Nine spin-polarized fermions on Haldane's sphere at 2l = 16 with dipolar repulsion

N = 9 spin-polarized fermions share the 17 orbitals of one Landau level on a sphere, a finite shell with l = 8. That is the value 2l = (5/3) N + 1 of Jain's ν = 3/5 state. With n_m the number of pairs of angular momentum 2l − m (m odd), and Haldane's pseudopotentials V_m as coefficients,
H = 2.5708 n₁ + 0.3543 n₃ + 0.1721 n₅ + 0.1134 n₇ + 0.0867 n₉ + 0.0726 n₁₁ + 0.065 n₁₃ + 0.0613 n₁₅.
These are the rounded values for 10/r³ in the n = 0 Landau level, with r the chord in magnetic lengths ℓ and radius √8. There is no neutralizing background. Bound the ground-state energy E.

Bounds are rounded outwards (lower ones down, upper ones up), and the certificate's constant down. Gaps come from the printed numbers.

The 8 numbers n_m ≥ 0 sum to 36. Spread evenly over the pair states they give 25.97, the mean energy of all 24,310 states. The occupations 10001111100001110 of the L_z orbitals give E ≤ 20.26. An unrestricted determinant (90 ms) gives E ≤ 19.44. The best vector in 910 occupation states (40 ms) gives E ≤ 16.24. Gaps to the best upper bound are given as shares of the 9.73 gained below that mean.

Minimizing ⟨H⟩ over mean n_m, under conditions that every state obeys, bounds E from below. The rank-k density multipole has the square G_k = 9 + 2 Σ R_k(m) n_m ≥ 0, where the 6j symbol in R_k(m) = 17(−1)^m{8 8 16−m; 8 8 k} makes it a polynomial in x = (16 − m)(17 − m)/144 − 1: R₁ = x, R₂ = (144 x² + x − 48)/95. The eight holes form h_m = n_m − (1/17) w_m ≥ 0 pairs in a channel of w_m states, so n₁ ≥ 31/17, n₃ ≥ 27/17, n₅ ≥ 23/17 and so on.
With G₁ alone, the minimum 5.89 has n₅ = 216/7 and n₇ = 36/7, where R₁ ≈ −0.083, −0.375 and G₁ = 0. Dually, with rounded multipliers, every V_m ≥ 0.1888 + 0.2013 R₁, and Σ R_k n_m ≥ −4.5, so E ≥ 36·0.1888 − 4.5·0.2013 ≥ 5.89.
With G₁ and G₂ alone, the minimum 8.32 has n₃ ≈ 16.61, n₅ ≈ 11.34 and n₁₅ ≈ 8.05, where R₂ ≈ −0.397, −0.496, 0.958 and G₁ = G₂ = 0. Dually, again with rounded multipliers, every V_m ≥ 0.3158 + 0.4644 R₁ + 0.2122 R₂, so E ≥ 36·0.3158 − 4.5·0.6766 ≥ 8.32.
With G₁, …, G₃ alone, the minimum 10.96 has n₁ ≈ 1.07, n₃ ≈ 19.67, n₉ ≈ 9.27 and n₁₁ ≈ 5.99, where R₃ ≈ −0.246, −0.373, 0.360, −0.039 and G₁ = G₂ = G₃ = 0.
With G₁, …, G₈ alone, the minimum 11.38 has n₁ ≈ 1.31, n₃ ≈ 18.71, n₅ ≈ 1.04, n₇ ≈ 0.616, n₉ ≈ 7.47 and n₁₁ ≈ 6.85, where R₈ ≈ −0.095, −0.354, 0.319, −0.291, 0.156, 0.136 and G₁ = G₂ = G₃ = G₇ = G₈ = 0.
Each row gives the bound, and the multipole that its minimum violates most, both from unrounded n_m.
conditions | E ≥ | gap | worst multipole | time
G_k, k ≤ 1 | 5.89 | 106% | G₂ = −25 | <1 ms
G_k, k ≤ 2 | 8.32 | 81% | G₃ = −16 | <1 ms
G_k, k ≤ 3 | 10.96 | 54% | G₉ = −4.6 | <1 ms
G_k, k ≤ 4 | 10.96 | 54% | G₉ = −4.6 | <1 ms
G_k, k ≤ 5 | 10.96 | 54% | G₉ = −4.6 | <1 ms
G_k, k ≤ 6 | 10.96 | 54% | G₉ = −4.6 | <1 ms
G_k, k ≤ 8 | 11.38 | 50% | G₉ = −5.2 | 1 ms
G_k, k ≤ 10 | 12.87 | 35% | all ≥ 0 | 2 ms
all G_k, holes | 12.88 | 35% | all ≥ 0 | 3 ms

A rounded certificate for the full linear program subtracts
1.056 G₁ + 0.807 G₂ + 0.301 G₃ + 0.115 G₈ + 0.343 G₉ + 0.274 G₁₀ + 0.081 h₁₅
from H, leaving the constant −26.0498 and pair energies ≥ 1.0809. So E ≥ 36·1.0809 − 26.0498 ≥ 12.86. The best trial state's excess of 3.38 over that sits, by unrounded values, in G₂ (29%), G₃ (25%), G₁₀ (19%), G₉ (17%) and G₈ (9%), with the other 1% in smaller terms. The unrounded certificate, which isn't printed, proves the stronger 12.88.

For cubic O, O†O + OO† has no three-body part, so it constrains the n_m too. Its positivity for O = a†a†a† (T1: 19 blocks up to 3×3, 40 ms) gives 14.75 (gap 15%). Adding O = a†a†a (T2: 23 blocks up to 8×8, 80 ms) gives 15.91 (gap 3.4%). In all, 15.91 ≤ E ≤ 16.24, with the lower bound from the run with T2, whose own certificate isn't printed.

The mean n_m at each optimum, and the structure factor from all the unrounded n_m (uncertified):
m | x | spread evenly | linear program | + T1, T2 | best trial
1 | 0.67 | 8.21 | 2.14 | 3.67 | 3.82
3 | 0.26 | 7.15 | 15.47 | 12.06 | 11.78
5 | −0.08 | 6.09 | 4.20 | 5.72 | 5.62
7 | −0.38 | 5.03 | 2.22 | 3.27 | 3.58
9 | −0.61 | 3.97 | 5.33 | 4.63 | 4.64
11 | −0.79 | 2.91 | 4.22 | 4.27 | 4.21
13 | −0.92 | 1.85 | 2.24 | 2.00 | 1.92
15 | −0.99 | 0.79 | 0.18 | 0.38 | 0.43
G_k/9 for k = 1, …, 12, linear program: 0, 0, 0, 0.86, 2.33, 1.17, 0.41, 0, 0, 0, 0.43, 0.78.
+ T1, T2: 0.00, 0.12, 0.27, 0.83, 1.73, 0.85, 0.52, 0.30, 0.18, 0.22, 0.39, 0.59.
Best trial: 0.00, 0.13, 0.31, 0.81, 1.66, 0.86, 0.52, 0.30, 0.18, 0.26, 0.40, 0.58.

Adding ⟨H⟩ ≤ 16.24 and extremizing each quantity proves that every ground state has 3.66 ≤ ⟨n₁⟩ ≤ 3.86, 11.38 ≤ ⟨n₃⟩ ≤ 12.34, 11.08 ≤ ⟨G₅⟩ ≤ 17.15 and G₁ ≤ 0.337. As L(L + 1) = 72 G₁, its angular momentum is L ≤ 4, out of a possible 36.